Which occupied and virtual blocks of T1 and T2 matter: 10 electrons in 8 orbitals of the singlet F[SiH]

The singlet FHSi (SMILES F[SiH]). Bond lengths in Å: F–Si 1.64; Si–H 1.48. We keep 10 electrons in 8 localized RHF/cc-pVDZ orbitals, and freeze the other 14. Filled in the mean field: 1 = σ(F–Si), 2 = sp(F), 3 = p(F), 4 = σ(Si–H), 5 = sp(Si). Empty: 6 = p(Si), 7 = σ*(F–Si), 8 = σ*(Si–H).

H = Σ h_pq E_pq + ½ Σ (pq|rs)(E_pq E_rs − δ_qr E_ps), where E_pq = a_p†a_q + b_p†b_q, and a and b annihilate up and down electrons. Our bounds are for this finite model, defined by these rounded integrals, with h_pq = h_qp, (pq|rs) = (qp|rs) = (rs|pq) and all others zero. Repulsion integrals under 15 were replaced by their mean field. All energies are in millihartree.
h11 = −6087, h22 = −5776, h33 = −5371, h44 = −3255, h55 = −2983, h66 = −3026, h77 = −3388, h88 = −2768, h12 = −483, h14 = −79, h15 = −104, h17 = −655, h18 = 191, h24 = −22, h25 = 7, h27 = −30, h28 = −20, h36 = 514, h45 = −133, h47 = 137, h48 = −182, h57 = 325, h58 = −102, h78 = 236
(11|11) = 972, (11|22) = 666, (11|33) = 768, (11|44) = 289, (11|55) = 290, (11|66) = 338, (11|77) = 484, (11|88) = 326, (22|22) = 1024, (22|33) = 791, (22|44) = 226, (22|55) = 220, (22|66) = 276, (22|77) = 371, (22|88) = 255, (33|33) = 823, (33|44) = 250, (33|55) = 247, (33|66) = 307, (33|77) = 409, (33|88) = 280, (44|44) = 595, (44|55) = 286, (44|66) = 314, (44|77) = 302, (44|88) = 484, (55|55) = 453, (55|66) = 363, (55|77) = 344, (55|88) = 323, (66|66) = 372, (66|77) = 333, (66|88) = 326, (77|77) = 381, (77|88) = 320, (88|88) = 447
(12|12) = 16, (13|13) = 98, (17|17) = 92, (23|23) = 105, (36|36) = 38, (37|37) = 17, (46|46) = 17, (47|47) = 15, (48|48) = 110, (56|56) = 70, (57|57) = 51, (58|58) = 37, (67|67) = 23, (68|68) = 24, (78|78) = 24
(11|12) = 19, (11|17) = 183, (11|18) = −52, (11|36) = −96, (11|47) = −27, (11|48) = 40, (11|57) = −71, (11|78) = −68, (22|12) = 18, (22|17) = 143, (22|18) = −43, (22|24) = 17, (22|27) = −50, (22|28) = 20, (22|36) = −134, (22|47) = −20, (22|48) = 23, (22|57) = −50, (22|78) = −47, (33|12) = 42, (33|17) = 153, (33|18) = −45, (33|36) = −126, (33|47) = −22, (33|48) = 29, (33|57) = −57, (33|78) = −54, (44|17) = −21, (44|18) = 19, (44|27) = 17, (44|45) = 21, (44|48) = −89, (44|57) = 16, (44|58) = 61, (55|17) = −30, (55|27) = 23, (55|36) = 21, (55|48) = 50, (55|58) = −21, (55|78) = 20, (66|27) = 19, (66|45) = 15, (66|48) = 41, (66|58) = 16, (77|17) = 29, (77|27) = 17, (77|36) = −16, (77|48) = 39, (77|57) = −22, (88|27) = 18, (88|48) = −56, (88|58) = 36
(13|23) = 61, (13|26) = −19, (13|37) = 19, (13|67) = −22, (17|18) = −28, (17|36) = −45, (17|78) = −16, (23|26) = −30, (45|58) = 15, (46|56) = 16, (46|68) = 17, (47|78) = 15, (56|68) = 21, (57|58) = 16

We want the energy E of the lowest singlet to within 0.2, using only some blocks of the three-index conditions. A block takes each factor from one class of the mean field's orbitals: occupied (o), {1,2,3,4,5}; virtual (v), {6,7,8}. The variational 2-RDM (two-electron reduced density matrix) lower bound, or bootstrap, is a semidefinite program. Its unknowns are the one- and two-body moments (expectation values), and it minimizes ⟨H⟩ under conditions that the true state meets. The moments that it finds, the minimizer, need not be those of any state. They can be taken real, and averaged over spin rotations and the changes of orbitals' signs that leave H unchanged. We start with the sum rules ⟨N⟩ = 10, ⟨E_pq N⟩ = 10⟨E_pq⟩ and ⟨S²⟩ = 0, and with ⟨O†O⟩ ≥ 0 for every O that removes two electrons (the P condition), adds two (Q) or moves one (G). At each step we try further conditions, shortlist them, and from that list keep the cheapest that meets the target, or else the cheapest that gains at least nine tenths as much as the best. A new block can be a matrix of its own, or share one with other blocks, which adds the entries between them. If it joins the last matrix that we kept, we count only the rise in cost.

For orbital 1, say, α1 = a1†a1, β1 = b1†b1, α1′ = 1 − α1, n1 = E11, m1 = 2 − n1, S1 is its spin, and z1 and d1 project on zero and double occupation. A configuration lists the number of electrons in each orbital. The upper bound comes from a trial state, here the lowest singlet eigenvector, at −27418.865. Its main configurations, with their weights rounded down, are 22222000 95.6%, 22220200 1.9%, 22202002 0.75%, 12122110 0.31%, 22220020 0.29%, 02222020 0.16%. Numbers are computed in floating point unless they are called proved. Proved bounds are rounded outwards. Unproved energies and gains can be off by 1 in their last digit, as we round them so that they add up. Working uses the printed numbers, an expectation value given without working uses the unrounded moments, and a 0 may be a small number rounded.

Step 1. P, Q and G give −27424.106, which leaves a gap of 5.241. We show a few of the moments, rounded, in units of 10⁻⁴. We mostly pick ones that differ a lot from the trial state's, or that a test below depends on.
moment | meaning | trial state | minimizer
z5 | sp(Si) empty | 244 | 273
m4m5 | holes in σ(Si–H) times holes in sp(Si) | 17 | 191
m4n6 | holes in σ(Si–H) times electrons in p(Si) | 21 | 211
n7n8 | electrons in σ*(F–Si) times electrons in σ*(Si–H) | 16 | 166
E21 | an electron from σ(F–Si) to sp(F) | 27 | 49
E84² | a pair from σ(Si–H) to σ*(Si–H) | −1762 | −1983
E87m5 | an electron from σ*(F–Si) to σ*(Si–H), times holes in sp(Si) | 71 | 164
Against the trial state, the minimizer changes the terms of H that move no electrons by +11.62. Among the others, it saves most on moving a pair from σ(Si–H) to σ*(Si–H) (−2.43), then an electron from σ(F–Si) to sp(F) (−1.84), then a pair from sp(Si) to σ*(F–Si) (−1.58).
With K = n6 + n7 + n8 electrons excited, ⟨K(K − 1)⟩/⟨K⟩ would be 1 for double excitations alone. It is 1.03 in the trial state and 1.86 in the minimizer, whose excitations come in larger bunches.

To find the numbered tests, we scan thousands of simple three-index inequalities at the minimizer, and pick a few that it breaks, favouring short ones with a large estimated gain.

Erdahl's T2 condition is ⟨O†O + OO†⟩ ≥ 0 for any sum O of products of a creator followed by two annihilators. The three-body terms cancel.
(1) This tests the amplitude for moving an electron from sp(Si) to σ*(Si–H) with the T2 operators u = b4†a4a5, v = b5†a4a5 and w = b5†a4a8, writing (u,v) for ⟨u†v + vu†⟩.
(u,u) = ⟨α4β4′α5 + α4′β4α5′⟩ = ⟨½ m4 − z4 + ⅔ S4·S5⟩ = ½(225) − 108 + ⅔(−4) ≈ 1.8
(v,v) = ⟨α4α5β5′ + α4′α5′β5⟩ = ⟨½ m5 − z5 + ⅔ S4·S5⟩ = ½(587) − 273 + ⅔(−4) ≈ 17.8
(w,w) = ⟨α4β5′α8 + α4′β5α8′⟩ = ⟨½ m4 − ¼ m4m5 − ¼ m4n8 + ¼ m5n8 + ⅓ S4·S5 + ⅓ S4·S8 + ⅓ S5·S8⟩ = ½(225) − ¼(191) − ¼(430) + ¼(191) + ⅓(−4) + ⅓(−1) + ⅓(−1) = 3
(u,v) = ⟨−b5†b4 + b5†b4α4′ + b5†b4α5′⟩ = ⟨−½ E54 + ½ m5E54 + ½ E54m4⟩ = −½(45) + ½(6) + ½(19) = −10
(u,w) = ⟨−a8†b4†b5a5⟩ = ⟨−½ E45E85⟩ = −½(12) = −6
(v,w) = ⟨−a8†a5α4′ + a8†a5β5′⟩ = ⟨½ E85m5 − ⅙ E85m4 − ⅙ E84E45⟩ = ½(−21) − ⅙(27) − ⅙(17) ≈ −17.8
For O = u + v + w, (O,O) = 1.8 + 17.8 + 3 + 2(−10) + 2(−6) + 2(−17.8) = −45, which is impossible. The trial state gives 14.3.

T2′ extends T2 by letting each of its two squares add its own single annihilators, on any of the same orbitals, to O.
(2) This tests the amplitude for moving an electron from σ*(F–Si) to σ*(Si–H) with the T2′ operators u = E78a4, v = m5a4 and w = n6a4.
(u,u) = ⟨n8 + ½ m4n7 − ½ m4n8 − ½ n7n8 − 2 S7·S8⟩ = 235 + ½(119) − ½(430) − ½(166) − 2(−4) = 4.5
(v,v) = ⟨m5 + 2 z5⟩ = 587 + 2(273) = 1133
(w,w) = ⟨n6 + 2 d6⟩ = 610 + 2(263) = 1136
(u,v) = ⟨E87m5⟩ = 164
(u,w) = ⟨E87n6⟩ = 60
(v,w) = ⟨m5n6⟩ = 1004
For O = 8u − 3v + 2w, (O,O) = 64(4.5) + 9(1133) + 4(1136) − 48(164) + 32(60) − 12(1004) = −2971, which is impossible. The trial state gives 2851.

T1 is like T2, but for products of three annihilators.
A condition's cost is its number of Lagrange multipliers: one for an equation or inequality, and r(r + 1)/2 for each spin block with r rows, which makes 6304 for P, Q and G. Its least eigenvalue is that of its matrix at the current minimizer, in the moments' units, with a row for each distinct product of operators. Its gain is the rise in the bound when we add it and solve again.
condition | cost | least eigenvalue | gain
T1 on ooo | 875 | 9587 | 0.000
T1 on oov | 3315 | −20 | 0.650
T1 on ovv | 1155 | −24 | 0.503
T1 on vvv | 37 | 9568 | 0.000
T2 on o†oo | 9150 | −8.5 | 0.056
T2 on o†ov | 14175 | −31 | 0.498
T2 on o†vv | 1155 | 9569 | 0.000
T2 on v†oo | 3315 | 9571 | 0.000
T2 on v†ov | 5130 | −29 | 0.716
T2 on v†vv | 423 | −8.8 | 0.029
We keep T1 on oov, and the gap falls to 4.591.

Step 2.
moment | meaning | trial state | minimizer
m4m5 | holes in σ(Si–H) times holes in sp(Si) | 17 | 167
m4n6 | holes in σ(Si–H) times electrons in p(Si) | 21 | 221
m4n8 | holes in σ(Si–H) times electrons in σ*(Si–H) | 327 | 414
n6n8 | electrons in p(Si) times electrons in σ*(Si–H) | 10 | 225
E84² | a pair from σ(Si–H) to σ*(Si–H) | −1762 | −1955
⟨K(K − 1)⟩/⟨K⟩ is 1.88, against 1.03 in the trial state.

(3) This tests the amplitude for moving a pair from sp(Si) to p(Si) with the T1 operators u = a4b4a8, v = a5b5a8 and w = a6b6a8.
(u,u) = ⟨α4β4α8 + α4′β4′α8′⟩ = ⟨½ n8 + z4 − ½ m4n8⟩ = ½(242) + 103 − ½(414) = 17
(v,v) = ⟨α5β5α8 + α5′β5′α8′⟩ = ⟨½ n8 + z5 − ½ m5n8⟩ = ½(242) + 275 − ½(198) = 297
(w,w) = ⟨α6β6α8 + α6′β6′α8′⟩ = ⟨1 − n6 − ½ n8 + d6 + ½ n6n8⟩ = 10000 − 596 − ½(242) + 257 + ½(225) = 9652.5
(u,v) = ⟨a5†b5†b4a4⟩ = ⟨½ E54²⟩ = ½(131) = 65.5
(u,w) = ⟨a6†b6†b4a4⟩ = ⟨½ E64²⟩ = ½(−247) = −123.5
(v,w) = ⟨a6†b6†b5a5⟩ = ⟨½ E65²⟩ = ½(−2794) = −1397
For O = 20u − 9v − w, (O,O) = 400(17) + 81(297) + 9652.5 − 360(65.5) − 40(−123.5) + 18(−1397) = −3276.5, which is impossible. The trial state gives 4143.

(4) This tests the amplitude for moving a pair from σ(Si–H) to sp(Si) with the T2 operators u = b5†a4a8, v = b5†a4a5 and w = b4†a5a8.
(u,u) = ⟨α4β5′α8 + α4′β5α8′⟩ = ⟨½ m4 − ¼ m4m5 − ¼ m4n8 + ¼ m5n8 + ⅓ S4·S5 + ⅓ S4·S8 + ⅓ S5·S8⟩ = ½(217) − ¼(167) − ¼(414) + ¼(198) + ⅓(−5) + ⅓(0) + ⅓(−6) ≈ 9.1
(v,v) = ⟨α4α5β5′ + α4′α5′β5⟩ = ⟨½ m5 − z5 + ⅔ S4·S5⟩ = ½(597) − 275 + ⅔(−5) ≈ 20.2
(w,w) = ⟨β4′α5α8 + β4α5′α8′⟩ = ⟨½ m5 − ¼ m4m5 + ¼ m4n8 − ¼ m5n8 + ⅓ S4·S5 + ⅓ S4·S8 + ⅓ S5·S8⟩ = ½(597) − ¼(167) + ¼(414) − ¼(198) + ⅓(−5) + ⅓(0) + ⅓(−6) ≈ 307
(u,v) = ⟨−a8†a5α4′ + a8†a5β5′⟩ = ⟨½ E85m5 − ⅙ E85m4 − ⅙ E84E45⟩ = ½(−24) − ⅙(22) − ⅙(15) ≈ −18.2
(u,w) = ⟨−a5†b5†b4a4⟩ = ⟨−½ E54²⟩ = −½(131) = −65.5
(v,w) = ⟨a8†b5†b4a4⟩ = ⟨½ E54E84⟩ = ½(36) = 18
For O = 6u + 3v + w, (O,O) = 36(9.1) + 9(20.2) + 307 + 36(−18.2) + 12(−65.5) + 6(18) ≈ −517, which is impossible. The trial state gives 310.

From here on we list a block on its own only if its least eigenvalue is negative, and among the six lowest for single blocks. We try only a few shared matrices: up to five that add a block to the last matrix that we kept and, from step 3, up to two that pair new blocks of the other type, T1 or T2. Where there are more to choose from, we compare their least eigenvalues, and favour low ones. We solve with 12 conditions, and list 8.
condition | cost | least eigenvalue | gain
T1 on ovv | 1155 | −20 | 0.191
T2 on o†oo | 9150 | −4.7 | 0.027
T2 on o†ov | 14175 | −16 | 0.208
T2 on v†ov | 5130 | −9.9 | 0.235
T2 on v†vv | 423 | −2.3 | 0.002
T1 on oov and ooo in one matrix | 4175 | −4.5 | 0.173
T1 on oov and ovv in one matrix | 4980 | −39 | 1.169
T1 on oov and vvv in one matrix | 667 | −43 | 0.936
We keep T1 on oov and ovv in one matrix, and the gap falls to 3.422.

Step 3.
moment | meaning | trial state | minimizer
z4 | σ(Si–H) empty | 83 | 93
m4n6 | holes in σ(Si–H) times electrons in p(Si) | 21 | 203
n6n8 | electrons in p(Si) times electrons in σ*(Si–H) | 10 | 198
E54 | an electron from σ(Si–H) to sp(Si) | 31 | 52
E84² | a pair from σ(Si–H) to σ*(Si–H) | −1762 | −1885
⟨K(K − 1)⟩/⟨K⟩ is 1.88, against 1.03 in the trial state.

(5) This tests the amplitude for moving an electron from σ(Si–H) to sp(Si) with the T2 operators u = b4†a4a5, v = b5†a4a5 and w = b5†a4a8.
(u,u) = ⟨α4β4′α5 + α4′β4α5′⟩ = ⟨½ m4 − z4 + ⅔ S4·S5⟩ = ½(201) − 93 + ⅔(−8) ≈ 2.2
(v,v) = ⟨α4α5β5′ + α4′α5′β5⟩ = ⟨½ m5 − z5 + ⅔ S4·S5⟩ = ½(566) − 259 + ⅔(−8) ≈ 18.7
(w,w) = ⟨α4β5′α8 + α4′β5α8′⟩ = ⟨½ m4 − ¼ m4m5 − ¼ m4n8 + ¼ m5n8 + ⅓ S4·S5 + ⅓ S4·S8 + ⅓ S5·S8⟩ = ½(201) − ¼(144) − ¼(377) + ¼(182) + ⅓(−8) + ⅓(−1) + ⅓(−4) ≈ 11.4
(u,v) = ⟨−b5†b4 + b5†b4α4′ + b5†b4α5′⟩ = ⟨−½ E54 + ½ m5E54 + ½ E54m4⟩ = −½(52) + ½(0) + ½(26) = −13
(u,w) = ⟨−a8†b4†b5a5⟩ = ⟨−½ E45E85⟩ = −½(10) = −5
(v,w) = ⟨−a8†a5α4′ + a8†a5β5′⟩ = ⟨½ E85m5 − ⅙ E85m4 − ⅙ E84E45⟩ = ½(−14) − ⅙(12) − ⅙(4) ≈ −9.7
For O = 2u + v + w, (O,O) = 4(2.2) + 18.7 + 11.4 + 4(−13) + 4(−5) + 2(−9.7) = −52.5, which is impossible. The trial state gives 13.

We solve with 12 conditions, and list 7.
condition | cost | least eigenvalue | gain
T2 on o†oo | 9150 | −6.2 | 0.049
T2 on o†ov | 14175 | −11 | 0.140
T2 on v†ov | 5130 | −6.2 | 0.056
T1 on oov, ovv and ooo in one matrix | 6125 | −45 | 1.157
T1 on oov, ovv and vvv in one matrix | 1042 | −49 | 0.995
T2 on o†ov and v†oo in one matrix | 30990 | −33 | 0.806
T2 on o†vv and v†ov in one matrix | 11010 | −30 | 0.488
We keep T1 on oov, ovv and ooo in one matrix, and the gap falls to 2.265.

Step 4.
moment | meaning | trial state | minimizer
d6 | p(Si) doubly occupied | 220 | 249
m4n6 | holes in σ(Si–H) times electrons in p(Si) | 21 | 153
n6n8 | electrons in p(Si) times electrons in σ*(Si–H) | 10 | 134
E84² | a pair from σ(Si–H) to σ*(Si–H) | −1762 | −1839
E53E34 | electrons from p(F) to sp(Si) and from σ(Si–H) to p(F) | 0 | −20
Against the trial state, the minimizer changes the terms of H that move no electrons by +5.28. Among the others, it saves most on moving a pair from σ(Si–H) to σ*(Si–H) (−0.85), then a pair from sp(Si) to σ*(F–Si) (−0.64), then two electrons from σ(F–Si) to σ*(F–Si) and σ*(Si–H) (−0.60).
⟨K(K − 1)⟩/⟨K⟩ is 1.58, against 1.03 in the trial state.

(6) This tests the amplitude for moving an electron from σ(Si–H) to sp(Si) with the T2 operators u = b3†a3a4, v = b4†a4a5 and w = b6†a4a6.
(u,u) = ⟨α3β3′α4 + α3′β3α4′⟩ = ⟨½ m3 − z3 + ⅔ S3·S4⟩ = ½(93) − 17 + ⅔(−1) ≈ 28.8
(v,v) = ⟨α4β4′α5 + α4′β4α5′⟩ = ⟨½ m4 − z4 + ⅔ S4·S5⟩ = ½(197) − 91 + ⅔(−7) ≈ 2.8
(w,w) = ⟨α4α6β6′ + α4′α6′β6⟩ = ⟨½ n6 − d6 + ⅔ S4·S6⟩ = ½(550) − 249 + ⅔(0) = 26
(u,v) = ⟨a5†b3†b4a3⟩ = ⟨−⅙ E54m3 + ⅓ E53E34⟩ = −⅙(10) + ⅓(−20) ≈ −8.3
(u,w) = ⟨a3†b6†b3a6⟩ = ⟨−⅔ S3·S6⟩ = −⅔(−38) ≈ 25.3
(v,w) = ⟨−a5†b6†b4a6⟩ = ⟨−⅙ E54n6 − ⅓ E64E56⟩ = −⅙(−1) − ⅓(1) ≈ −0.2
For O = u + v − w, (O,O) = 28.8 + 2.8 + 26 + 2(−8.3) − 2(25.3) − 2(−0.2) = −9.2, which is impossible. The trial state gives 1.5.

We solve with 10 conditions, and list 6.
condition | cost | least eigenvalue | gain
T2 on o†oo | 9150 | −5.3 | 0.023
T2 on o†ov | 14175 | −7.5 | 0.055
T2 on v†ov | 5130 | −3.4 | 0.035
T1 on oov, ovv, ooo and vvv in one matrix | 1372 | −16 | 0.468
T2 on o†ov and v†oo in one matrix | 30990 | −12 | 0.250
T2 on o†oo and o†ov in one matrix | 45825 | −9.9 | 0.112
We keep T1 on oov, ovv, ooo and vvv in one matrix, and the gap falls to 1.797.

Step 5.
moment | meaning | trial state | minimizer
z4 | σ(Si–H) empty | 83 | 91
m4n6 | holes in σ(Si–H) times electrons in p(Si) | 21 | 122
n6n8 | electrons in p(Si) times electrons in σ*(Si–H) | 10 | 102
E54 | an electron from σ(Si–H) to sp(Si) | 31 | 50
E84² | a pair from σ(Si–H) to σ*(Si–H) | −1762 | −1828
⟨K(K − 1)⟩/⟨K⟩ is 1.49, against 1.03 in the trial state.

(7) This tests the amplitude for moving an electron from σ(Si–H) to sp(Si) with the T2 operators u = b4†a4a5, v = b5†a4a5 and w = b5†a4a8.
(u,u) = ⟨α4β4′α5 + α4′β4α5′⟩ = ⟨½ m4 − z4 + ⅔ S4·S5⟩ = ½(195) − 91 + ⅔(−6) = 2.5
(v,v) = ⟨α4α5β5′ + α4′α5′β5⟩ = ⟨½ m5 − z5 + ⅔ S4·S5⟩ = ½(534) − 252 + ⅔(−6) = 11
(w,w) = ⟨α4β5′α8 + α4′β5α8′⟩ = ⟨½ m4 − ¼ m4m5 − ¼ m4n8 + ¼ m5n8 + ⅓ S4·S5 + ⅓ S4·S8 + ⅓ S5·S8⟩ = ½(195) − ¼(76) − ¼(353) + ¼(128) + ⅓(−6) + ⅓(−1) + ⅓(−2) = 19.25
(u,v) = ⟨−b5†b4 + b5†b4α4′ + b5†b4α5′⟩ = ⟨−½ E54 + ½ m5E54 + ½ E54m4⟩ = −½(50) + ½(9) + ½(26) = −7.5
(u,w) = ⟨−a8†b4†b5a5⟩ = ⟨−½ E45E85⟩ = −½(7) = −3.5
(v,w) = ⟨−a8†a5α4′ + a8†a5β5′⟩ = ⟨½ E85m5 − ⅙ E85m4 − ⅙ E84E45⟩ = ½(−7) − ⅙(15) − ⅙(7) ≈ −7.2
For O = 3u + 2v + w, (O,O) = 9(2.5) + 4(11) + 19.25 + 12(−7.5) + 6(−3.5) + 4(−7.2) ≈ −54, which is impossible. The trial state gives 37.

We solve with 8 conditions, and list 5.
condition | cost | least eigenvalue | gain
T2 on o†oo | 9150 | −4.0 | 0.030
T2 on o†ov | 14175 | −3.3 | 0.037
T2 on v†ov | 5130 | −3.3 | 0.018
T2 on o†ov and v†oo in one matrix | 30990 | −10 | 0.195
T2 on o†oo and o†ov in one matrix | 45825 | −7.5 | 0.122
We keep T2 on o†ov and v†oo in one matrix, and the gap falls to 1.602.

Step 6.
moment | meaning | trial state | minimizer
m4n6 | holes in σ(Si–H) times electrons in p(Si) | 21 | 120
n6n8 | electrons in p(Si) times electrons in σ*(Si–H) | 10 | 98
n7n8 | electrons in σ*(F–Si) times electrons in σ*(Si–H) | 16 | 85
E84² | a pair from σ(Si–H) to σ*(Si–H) | −1762 | −1823
E71E81 | electrons from σ(F–Si) to σ*(F–Si) and from σ(F–Si) to σ*(Si–H) | 225 | 321
⟨K(K − 1)⟩/⟨K⟩ is 1.44, against 1.03 in the trial state.

We solve with 8 conditions, and list 5.
condition | cost | least eigenvalue | gain
T2 on v†ov | 5130 | −1.9 | 0.011
T2 on o†ov, v†oo and o†oo in one matrix | 42525 | −5.0 | 0.209
T2 on o†ov, v†oo and o†vv in one matrix | 12855 | −1.1 | 0.019
T2 on o†ov, v†oo and v†ov in one matrix | 30105 | −7.4 | 0.280
T2 on o†ov, v†oo and v†vv in one matrix | 7443 | −14 | 0.305
We keep T2 on o†ov, v†oo and v†vv in one matrix, and the gap falls to 1.297.

Step 7.
moment | meaning | trial state | minimizer
m4m5 | holes in σ(Si–H) times holes in sp(Si) | 17 | 62
m4n6 | holes in σ(Si–H) times electrons in p(Si) | 21 | 78
n6n8 | electrons in p(Si) times electrons in σ*(Si–H) | 10 | 66
E21 | an electron from σ(F–Si) to sp(F) | 27 | 33
E84² | a pair from σ(Si–H) to σ*(Si–H) | −1762 | −1803
Against the trial state, the minimizer changes the terms of H that move no electrons by +4.20. Among the others, it saves most on moving an electron from σ(F–Si) to sp(F) (−0.49), then a pair from σ(Si–H) to σ*(Si–H) (−0.46), then an electron from σ(F–Si) to σ*(F–Si) (−0.43).
⟨K(K − 1)⟩/⟨K⟩ is 1.25, against 1.03 in the trial state.

We solve with 6 conditions, and list 3.
condition | cost | least eigenvalue | gain
T2 on o†ov, v†oo, v†vv and o†oo in one matrix | 46350 | −5.8 | 0.471
T2 on o†ov, v†oo, v†vv and o†vv in one matrix | 14205 | −1.0 | 0.051
T2 on o†ov, v†oo, v†vv and v†ov in one matrix | 32940 | −7.3 | 0.440
We keep T2 on o†ov, v†oo, v†vv and v†ov in one matrix, and the gap falls to 0.857.

We stop here, at our limit of seven steps.

These seven additions cost 87165, and fall short of the target. Leaving out each matrix in turn would lose 0.111 and 0.940. For comparison, P, Q and G would leave 1.797 with all of T1 at a cost of 15792, or 0.080 with all of T2′ at a cost of 164856.

For the conditions that we kept, the Lagrange multipliers write H as a constant plus terms with nonnegative expectation values (a sum-of-squares certificate, too long to print). Rounding them and the trial state, checking in exact arithmetic and rounding the result outwards proves −27419.723 ≤ E ≤ −27418.865.
Evaluating the certificate in the trial state shows where the remaining gap is, rounded so as to add up: 0.009 in P, 0.150 in Q, 0.137 in G, 0.134 in T1 on oov, ovv, ooo and vvv in one matrix and 0.427 in T2 on o†ov, v†oo, v†vv and v†ov in one matrix.